Heat-bath dynamics of sequences of 3 letters with forbidden neighbours

Each site of an infinite chain holds one of a, b, c. There may be no string bb, bc, ca or cc. A configuration's weight has a factor 2 for each a. At rate 1 each site is redrawn given all the others. Bound the generator's gap Δ in equilibrium.

All bounds are rounded outwards (lower ones down, upper ones up). The percentage width comes from the printed bounds.

Minus the generator is H = Σhᵢ, with projectors hᵢ = 1 − (conditional average over site i). In each context, with a dot for that site, the odds of a:b:c are
2:1:0 in a·a
2:0:1 in a·b
Elsewhere its value is forced.
The moves connect all fillings of 3 or more sites, so only constants are invariant.

H² is H plus anticommutators, and only nearby ones can be negative. They obey {hᵢ,hⱼ} ≥ −c(hᵢ + hⱼ), with c the largest canonical correlation below 1 between the two sites, given the rest. The leading cases, one for each nonzero value:
context | joint weights | c²
a··a | [[4,2,0], [2,0,0], [0,1,0]] | 1/3
a··b | [[2,0,1], [1,0,0], [0,0,0]] | 1²/(3·1·3·1) = 1/9
So c ≤ 0.578: H² ≥ (1 − 2c)H has coefficient −0.156 and fails.

The transfer matrix on a, b, c is [[2,1,1], [2,0,0], [0,1,0]]. From x³ − 2x² − 2x − 2 = 0 its top eigenvalue is 2.920, with left vector (1, 0.4598, 0.3425) and right (1, 0.6850, 0.2346). Unrounded, these give P(aa) = 0.49093, P(ab) = 0.16815, P(ac) = 0.05759, P(ba) = 0.22574, P(cb) = 0.05759.

Upper bounds. A test function Σₓe^(ikx)uₓ gives Δ ≤ f/S, its Dirichlet form over its variance, per site. Below, [w] is 1 where the string w occurs and 0 elsewhere. For u = [b] − [c] at k = π, f sums probability × rate × |change|² over one direction of each move that contributes: (c→a) 0.05759 × 2/3 × 1; a(b→a) 0.1681 × 2/3 × 1. S is the Fourier sum of the covariances at all distances, and both come from unrounded values. The best few distinct bounds from each length of string, with k the best multiple of π/2 or π/3 for each u:
u | mean | covariance at distance 0, 1, … | k | S | f | Δ ≤
[b] | 0.226 | 0.175, −0.0510, 0.00201 | π | 0.271 | 0.112 | 0.414
[c] | 0.0576 | 0.0543, −0.00332, −0.00332 | 2π/3 | 0.0638 | 0.0384 | 0.602
[a] − [b] | 0.491 | 0.701, −0.144, −0.0110 | π | 0.930 | 0.487 | 0.524
[b] − [c] | 0.168 | 0.255, −0.0859, 0.00655 | π | 0.4259 | 0.1505 | 0.354
[ac] | 0.0576 | 0.0543, −0.00332, −0.00332 | 2π/3 | 0.0638 | 0.0384 | 0.602
[ba] | 0.226 | 0.175, −0.0510, 0.00201 | π | 0.271 | 0.112 | 0.414
[acb] | 0.0576 | 0.0543, −0.00332, −0.00332 | 2π/3 | 0.0638 | 0.0384 | 0.602
[baa] | 0.155 | 0.131, −0.0239, −0.0239 | π | 0.1333 | 0.07582 | 0.569
Optimizing u on 2, 3, 4, 5, 6 sites (2, 4, 8, 14, 26 parameters, 0.03 s) gives Δ ≤ 0.328, 0.3114, 0.31020, 0.310082, 0.310069 at k = 3π/4.

Lower bounds. Let εₘ be the least nonzero level of m consecutive terms with the worst fixed boundary. Terms more than 1 apart commute, so their products are ≥ 0, and ‖h‖ ≤ 1. Squaring the block and adding its translates, as Knabe did, then gives Δ ≥ (mεₘ − 1)/(m − 1). Gosset and Mozgunov's weights j(m + 1 − j) on the terms give (275/288)(ε₉ − 3/55) at m = 9. A semidefinite program also finds a γ for which H² − γH splits into positive m-term pieces and positive distant products, so Δ ≥ γ.
m | largest matrix | εₘ ≥ | that boundary | Knabe | Gosset–Mozgunov | unknowns in the program | γ | seconds
2 | 4 | 0.4226 | a…a | none | none | 2 | 0.0101 | 0.02
3 | 7 | 1/3 | a…a | none | 5/108 | 12 | 0.269 | 0.03
4 | 13 | 0.3232 | a…a | 0.0976 | 11/75 | 54 | 0.3029 | 0.04
5 | 24 | 0.3179 | a…b | 0.147 | 0.191 | 206 | 0.3081 | 0.07
6 | 44 | 0.3179 | b…b | 0.181 | 0.218 | 740 | 0.30983 | 0.2
7 | 81 | 0.3177 | a…a | 0.203 | 0.234 | 2586 | 0.310033 | 4
8 | 149 | 0.3152 | a…b | 0.217 | 0.242 | 8896 | 0.310058 | 99
9 | 274 | 0.3141 | a…b | 0.228 | 0.247 | – | not run | 0.1

So 0.310058 ≤ Δ ≤ 0.310069, a width of 0.0035% of the upper bound.